A nuclear rotor with two frozen quasiparticles at spin 13: bounds from sums of squares

A rigid core with rotational constants a_k = 3, 1, 6 carries a fixed angular momentum j = (9/2, 0, 13/2). Its energy is Σ a_k (S_k − j_k)², less the constant 314.25. On the 27 states of S = 13, with [S_x, S_y] = iS_z,
H = 3 S_x² + S_y² + 6 S_z² − 27 S_x − 78 S_z.
Bound the lowest eigenvalue E.

Bounds are rounded outwards (lower ones down, upper ones up). Gaps and percentages come from the printed numbers, unless stated otherwise.

A coherent state along the unit vector n has ⟨S_x²⟩ = 162.5 n_x² + 6.5, so ⟨H⟩ = 487.5 n_x² + 162.5 n_y² + 975 n_z² − 351 n_x − 1014 n_z + 65. At n = (0.54, 0.56, √0.3948), E ≤ −183.6. At the unrounded minimum the curvatures of ⟨H⟩/S are 22.29 and 89.46, so harmonic fluctuations would lower its −183.64 by (√89.46 − √22.29)²/4, to −189.25 (uncertified). With m the projection on the unrounded best n, the states m = 12 and 11 lie 55.9 and 112 above m = 13, and |⟨13|H|11⟩| ≈ 24.2. Mixing m ≥ 11 gives E ≤ −188.79, m ≥ 9 gives E ≤ −189.97, m ≥ 5 gives E ≤ −191.25 and m ≥ −3 gives E ≤ −193.90.

Berezin–Lieb. H is an integral over coherent-state projectors, which resolve the identity, of a function found by S_x → 14 n_x and S_x² → 14·14.5 n_x² − 7. So E is at least that function's minimum on the sphere. The function is 609 n_x² + 203 n_y² + 1218 n_z² − 378 n_x − 1092 n_z − 70. Adding −203 (n² − 1) and completing squares, E ≥ −70 + 203 − 189²/406 − 546²/1015 ≥ −248.7.

Real squares. Adding −1 times the Casimir S_x² + S_y² + S_z² = 182 gives H − 182 = 2 S_x² + 5 S_z² − 27 S_x − 78 S_z. Completing each square, E ≥ 182 − 13.5²/2 − 39²/5 ≥ −213.4. Equality would need the sharp values S_x = 6.75 and S_z = 7.8, against ΔS_x ΔS_y ≥ |⟨S_z⟩|/2 = 3.9.

Complex squares are positive too, and bring in the commutators:
A = 2.013 S_x + 0.1 iS_y − 13.4, A†A = 4.052169 S_x² + 0.01 S_y² − 53.9484 S_x − 0.2013 S_z + 179.56,
B = 5.013 S_z − 0.2 iS_y − 38.95, B†B = 0.04 S_y² + 25.130169 S_z² − 1.0026 S_x − 390.5127 S_z + 1517.1025.
With −0.987 times the Casimir,
H − 179.634 = 2.013 S_x² + 0.013 S_y² + 5.013 S_z² − 27 S_x − 78 S_z = A†A/2.013 + B†B/5.013 + r S_y² − 13.4²/2.013 − 38.95²/5.013,
where r = 0.013 − 0.1²/2.013 − 0.2²/5.013 ≈ 5.3×10⁻⁵ > 0. So E ≥ 179.634 − 13.4²/2.013 − 38.95²/5.013 ≥ −212.20.

Diagonalization gives E ≤ −194.2069, which is about 10.6 below the best coherent state's −183.64. Gaps are shares of that 10.6. The ground state's unrounded moments give ⟨A†A/2.013⟩ ≈ 12, ⟨B†B/5.013⟩ ≈ 6.2 and ⟨r S_y²⟩ ≈ 0.0024. The harmonic estimate is too high by 47%. The best sums of squares of polynomials of degree d in the spin give these bounds, beside the (uncertified) moments of their dual solutions. Each row has its own certificate, which isn't printed, so d = 1 can beat the rounded squares above.
d | operators | E ≥ | gap | ⟨S_x²⟩ | ⟨S_y²⟩ | ⟨S_z²⟩ | ⟨S_x⟩ | ⟨S_z⟩ | time
1 | 4 | −212.1916 | 170% | 44.39 | 77.13 | 60.48 | 6.65 | 7.77 | 20 ms
2 | 9 | −194.5261 | 3.0% | 66.63 | 46.34 | 69.03 | 7.89 | 8.23 | 60 ms
3 | 16 | −194.2104 | 0.033% | 67.86 | 44.65 | 69.49 | 7.96 | 8.26 | 0.2 s
4 | 25 | −194.2070 | 0.00094% | 67.89 | 44.61 | 69.50 | 7.97 | 8.26 | 0.4 s
exact | – | −194.2070 | – | 67.89 | 44.61 | 69.50 | 7.97 | 8.26 | –

For other spins, with the linear terms multiplied by S/13, the energy, that scale and each method's gap are below. The row S = 13 uses the figures above, and the others unrounded ones.
S | E ≤ | scale | Berezin–Lieb | real squares | d = 1 | d = 2
3 | −5.1 | 2.41 | 644% | 161% | 134% | 0.015%
13/2 | −41.7 | 6.22 | 456% | 133% | 118% | 0.26%
13 | −194.2 | 10.6 | 514% | 181% | 170% | 3.0%
26 | −833.2 | 13.9 | 803% | 331% | 322% | 18%
52 | −3471.3 | 22.7 | 987% | 431% | 425% | 17%